Free energy of a spin-1 Heisenberg cluster of six sites

Quantum spins a, b, c, d, e, f of size 1 have H = ΣJ S·S′ = −(a·b + a·d + b·d + b·f) + a·c + b·c + c·d + c·e + c·f. With ħ and Boltzmann's constant 1, bound F = −T ln Z at T = 2.

Bounds are rounded outwards (lower ones down, upper ones up), and the gaps between them come from the printed numbers.

There are 3⁶ = 729 states. With X = S(S + 1) = 2, the means mₙ of Hⁿ over them are m₁ = 0, m₂ = ΣJ²XX′/3 = (4×2² + 5×2²)/3 = 12 and, with five triangles, abc, abd, acd, bcd and bcf, m₃ = (2/3)ΣΠ(JX) − ΣJ³XX′/6 = (2/3)(−5×8) − 4/6 = −82/3. Exact integer traces give the next ones as 440, −21950/9, 724744/27, −16973614/81.

Adding angular momenta, −b·(a + f) ≥ −2, c·(a + b + d + e + f) ≥ −6 and −d·(a + b) ≥ −2, so H ≥ −10. Likewise −(a·b + a·d + b·d) ≤ 3, c·(a + b + d + e + f) ≤ 5 and −b·f ≤ 2, so H ≤ 10.

Z/729 is the mean over the spectrum of φ(x) = exp(−(1/2)x), whose derivatives alternate in sign. A Gauss, Radau or Lobatto rule replaces the spectrum by a few weighted nodes with the same first K moments. It fixes none, one or both of those two ends as nodes, and the others are the roots of an orthogonal polynomial. By Hermite's remainder it overestimates Z if it has a node at −10, and otherwise underestimates it.
K = 2: Radau gives (3/28) φ(−10) + (25/28) φ(6/5) ≈ 15.90 + 0.49, so F ≥ −18.777.
   Radau gives (25/28) φ(−6/5) + (3/28) φ(10) ≈ 1.6269 + 0.0007, so F ≤ −14.157.
K = 3: Lobatto gives 0.073255 φ(−10) + 0.8808 φ(41/132) + 0.04590 φ(10) ≈ 10.872 + 0.754 + 0.0003, so F ≥ −18.090.
   Gauss, from the roots of 18x² + 41x − 216, gives 0.34384 φ(−4.7854) + 0.6562 φ(2.508) ≈ 3.763 + 0.187, so F ≤ −15.930.
K = 4: Radau, from the roots of 1761x² − 1248x − 14821, gives 0.03632 φ(−10) + 0.47812 φ(−2.5683) + 0.4856 φ(3.277) ≈ 5.390 + 1.727 + 0.094, so F ≥ −17.135.
   Radau, from the roots of 2991x² + 12072x − 29581, gives 0.24789 φ(−5.7547) + 0.7359 φ(1.719) + 0.01617 φ(10) ≈ 4.404 + 0.312 + 0.0001, so F ≤ −16.285.
K = 5: Lobatto, from the roots of 446397x² + 315120x − 3953125, gives 0.029914 φ(−10) + 0.3859 φ(−3.350) + 0.5778 φ(2.644) + 0.006406 φ(10) ≈ 4.440 + 2.060 + 0.154 + 4×10⁻⁵, so F ≥ −16.974.
   Gauss, from the roots of x³ + 4.7431x² − 25.863x − 29.584, gives 0.10649 φ(−7.6259) + 0.5442 φ(−0.9993) + 0.3493 φ(3.882) ≈ 4.822 + 0.897 + 0.050, so F ≤ −16.688.
K = 6: Radau, from the roots of x³ + 0.318921x² − 22.7274x + 7.65092, gives 0.021625 φ(−10) + 0.19924 φ(−5.0847) + 0.54308 φ(0.3400) + 0.23605 φ(4.426) ≈ 3.209 + 2.532 + 0.458 + 0.026, so F ≥ −16.841.
   Radau, from the roots of x³ + 6.62248x² − 18.2776x − 48.1711, gives 0.080645 φ(−8.1408) + 0.47144 φ(−1.789) + 0.44514 φ(3.307) + 0.0027705 φ(10) ≈ 4.724 + 1.153 + 0.085 + 2×10⁻⁵, so F ≤ −16.754.

Twenty traces took 0.3 s. Gaps are relative to −T ln 729 − F, which is 3.63 at the last row's midpoint, and K = 11 is skipped.
K | F ≥ | F ≤ | gap
6 | −16.841 | −16.754 | 2.4%
7 | −16.826 | −16.804 | 0.61%
8 | −16.8153 | −16.8103 | 0.14%
9 | −16.81418 | −16.81321 | 0.027%
10 | −16.81365 | −16.81345 | 0.0055%
12 | −16.8135990 | −16.8135941 | 0.00013%
13 | −16.81359819 | −16.81359765 | 1.5×10⁻⁵%
For the lower bound at K = 6, the bond-by-bond floor −14 gives −16.978.

The susceptibility has χT = tr M²e^(−H/T)/Z, with M = ΣSᶻ. The same rules bound that trace, on the spectrum weighted by M², and it is divided by the opposite bound on Z. The mean of M² over all states is ΣX/3 = 4, that of M²H is (2/9)ΣJXX′ = 8/9, and higher powers of H give 1412/27, −3160/27, 168076/81, −2922104/243. With K = 12:
T | F ≥ | F ≤ | χT ≥ | χT ≤
8 | −53.554 | −53.553 | 3.935 | 3.936
4 | −28.121 | −28.120 | 4.010 | 4.011
2 | −16.814 | −16.813 | 4.544 | 4.545
1 | −12.651 | −12.649 | 5.55 | 5.57
1/2 | −11.17 | −11.13 | 6.07 | 6.69